Stability against breakup of charges (−1, −1, −2, +1, +3) of masses (10, 10, 5, 1.5, 1) in a plane

Five point charges move in a continuous plane, with H = Σ pᵢ²/2mᵢ + Σᵢ<ⱼ qᵢqⱼ/rᵢⱼ and ħ = 1. Particles 1 to 5 have charges −1, −1, −2, +1, +3 and masses 10, 10, 5, 1.5, 1. E is the bottom of the spectrum, at zero total momentum, with identical particles symmetric in space. Labels such as 14 name groups of particles. Is there a bound state, and by how much?

All bounds are rounded outwards (lower ones down, upper ones up), with T rounded up. Percentages come from the printed numbers and, except the first trial function's, are rounded down.

By the HVZ theorem the continuum starts at the lowest breakup into two fragments. A trial energy proves binding only against lower bounds on those. A fragment with no attraction counts as 0, and a pair with attraction −g/r and ν = 1/mᵢ + 1/mⱼ has −2g²/ν. Triples are bounded below by a verified local energy (Barta) or by their pairs, and quadruples by a splitting into triples. Upper bounds come from Gaussians or from their own breakups. Rounded outwards:
14, 24: g = 1, ν = 23/30, energy [−2.609, −2.608]
15, 25: g = 3, ν = 1.1, energy [−16.364, −16.363]
34: g = 2, ν = 13/15, energy [−9.231, −9.230]
35: g = 6, ν = 1.2, energy −60
124: [−3.132, −3.111], at least 19% below its pair 14
125: [−31.805, −31.672], at least 93% below its pair 15
134, 234: [−9.245, −9.230], not shown to be below its pair 34
135, 235: [−67.177, −66.662], at least 11% below its pair 35
145, 245: [−16.390, −16.363], not shown to be below its pair 15
345: [−60.101, −60.000], not shown to be below its pair 35
1234: [−9.249, −9.230]
1235: [−73.492, −68.069]
1245: [−32.680, −31.672]
1345, 2345: [−69.559, −66.666]

The breakups, up to symmetry, are:
fragments | their charges | energy
135 + 24 | 0, 0 | [−69.786, −69.270]
1235 + 4 | −1, +1 | [−73.492, −68.069]
1345 + 2 | +1, −1 | [−69.559, −66.666]
124 + 35 | −1, +1 | [−63.132, −63.111]
345 + 12 | +2, −2 | [−60.101, −60.000]
125 + 34 | +1, −1 | [−41.036, −40.902]
1245 + 3 | +2, −2 | [−32.680, −31.672]
134 + 25 | −2, +2 | [−25.609, −25.593]
145 + 23 | +3, −3 | [−16.390, −16.363]
1234 + 5 | −3, +3 | [−9.249, −9.230]
123 + 45 | −4, +4 | 0
The threshold is in [−73.492, −69.270]. If the lowest breakup has oppositely charged fragments, their 1/r tail binds them. So it's enough to get below the breakups whose fragments aren't oppositely charged, which lie at or above −69.786 (135 + 24).

A first trial function is exp(−Σ aᵢⱼrᵢⱼ²), with a₁₄ = a₂₄ = 1.3, a₁₅ = a₂₅ = 0.56, a₃₄ = 0.30, a₃₅ = 39 and the rest zero. Its kinetic energy is Σaν ≈ (2 × 1.3 × 23/30 + 2 × 0.56 × 1.1 + 0.30 × 13/15 + 39 × 1.2) ≈ 50.3. Each ⟨1/r⟩ is √(2π/Ω), where Ω is the pair's resistance in a network of conductances aᵢⱼ: Ω₁₂ = 1.075, Ω₁₃ = Ω₂₃ = 1.005, Ω₁₄ = Ω₂₄ = 0.6215, Ω₁₅ = Ω₂₅ = 0.9897, Ω₃₄ = 0.9369, Ω₃₅ = 0.02550, Ω₄₅ = 0.9255. The potential energy is 2.418 + 4 × 2.500 − 2 × 3.180 − 6 × 2.520 − 2 × 2.590 − 6 × 15.70 + 3 × 2.606 ≈ −100.6. The total, about −50.3, is 32% short of −73.492.

Sums of such Gaussians, symmetrized and with every aᵢⱼ locally optimized as a random search adds terms, under a growing cap on their widths, give in ball arithmetic the upper bounds U. Margins are relative, and rounded down.
Gaussians | U | margin below −73.492 | below −69.270 (no proof) | seconds
1 | −53.3 | −27.5% | −23.1% | 0.04
4 | −67.2 | −8.57% | −2.99% | 0.3
12 | −70.1 | −4.62% | 1.19% | 0.9
35 | −71.144 | −3.20% | 2.70% | 2.2
100 | −71.379 | −2.88% | 3.04% | 6.4
300 | −71.423 | −2.82% | 3.10% | 33

U first passes −69.786 with 12 Gaussians, so the system is bound. But U doesn't get below −73.492, so no least binding energy is proved. A separate splitting of H into triples gives E ≥ −84.91, so the binding energy is at most 15.7.

In the last trial state (⟨1/r⟩ is rounded so as to raise the energy, and ⟨r⟩ is uncertified):
pairs | qᵢqⱼ | ⟨1/r⟩ | ⟨r⟩ | ⟨r⟩ of the pair alone
12 | +1 | 5.0619 | 0.284 | –
13, 23 | +2 | 7.0494 | 0.222 | –
14, 24 | −1 | 5.1899 | 0.361 | 0.383
15, 25 | −3 | 8.6868 | 0.221 | 0.183
34 | −2 | 4.8531 | 0.382 | 0.217
35 | −6 | 19.414 | 0.103 | 0.100
45 | +3 | 4.1968 | 0.392 | –
Its potential energy is thus V ≤ −142.84, and its kinetic energy is found to be T ≤ 14.668/m₁ + 14.668/m₂ + 55.846/m₃ + 4.9337/m₄ + 54.032/m₅. For other masses the same state, best dilated, gives E ≤ −V²/(4T). That proves binding if it's below each breakup whose fragments don't have opposite charges, since a 1/r tail binds any that do. For a fragment of three or more, lighter particles keep the lower bound, and ones f times as heavy at worst multiply it by f. For example:
change | T | E ≤ | those breakups ≥ | verdict
m₁ × 0.8 | 71.791 | −71.05 | −69.79 (135 + 24) | bound
m₁ × 1.25 | 71.131 | −71.71 | −86.58 (135 + 24) | undecided
m₃ × 0.8 | 74.217 | −68.72 | −69.79 (135 + 24) | undecided
m₃ × 1.25 | 69.191 | −73.72 | −86.58 (135 + 24) | undecided
m₄ × 0.8 | 72.247 | −70.60 | −69.32 (135 + 24) | bound
m₄ × 1.25 | 70.767 | −72.07 | −70.34 (135 + 24) | bound
m₅ × 0.8 | 84.932 | −60.05 | −69.79 (135 + 24) | undecided
m₅ × 1.25 | 60.618 | −84.14 | −86.58 (135 + 24) | undecided
m₁ and m₂ × 0.8 | 72.158 | −70.68 | −69.71 (135 + 24) | bound
m₁ and m₂ × 1.25 | 70.838 | −72.00 | −86.65 (135 + 24) | undecided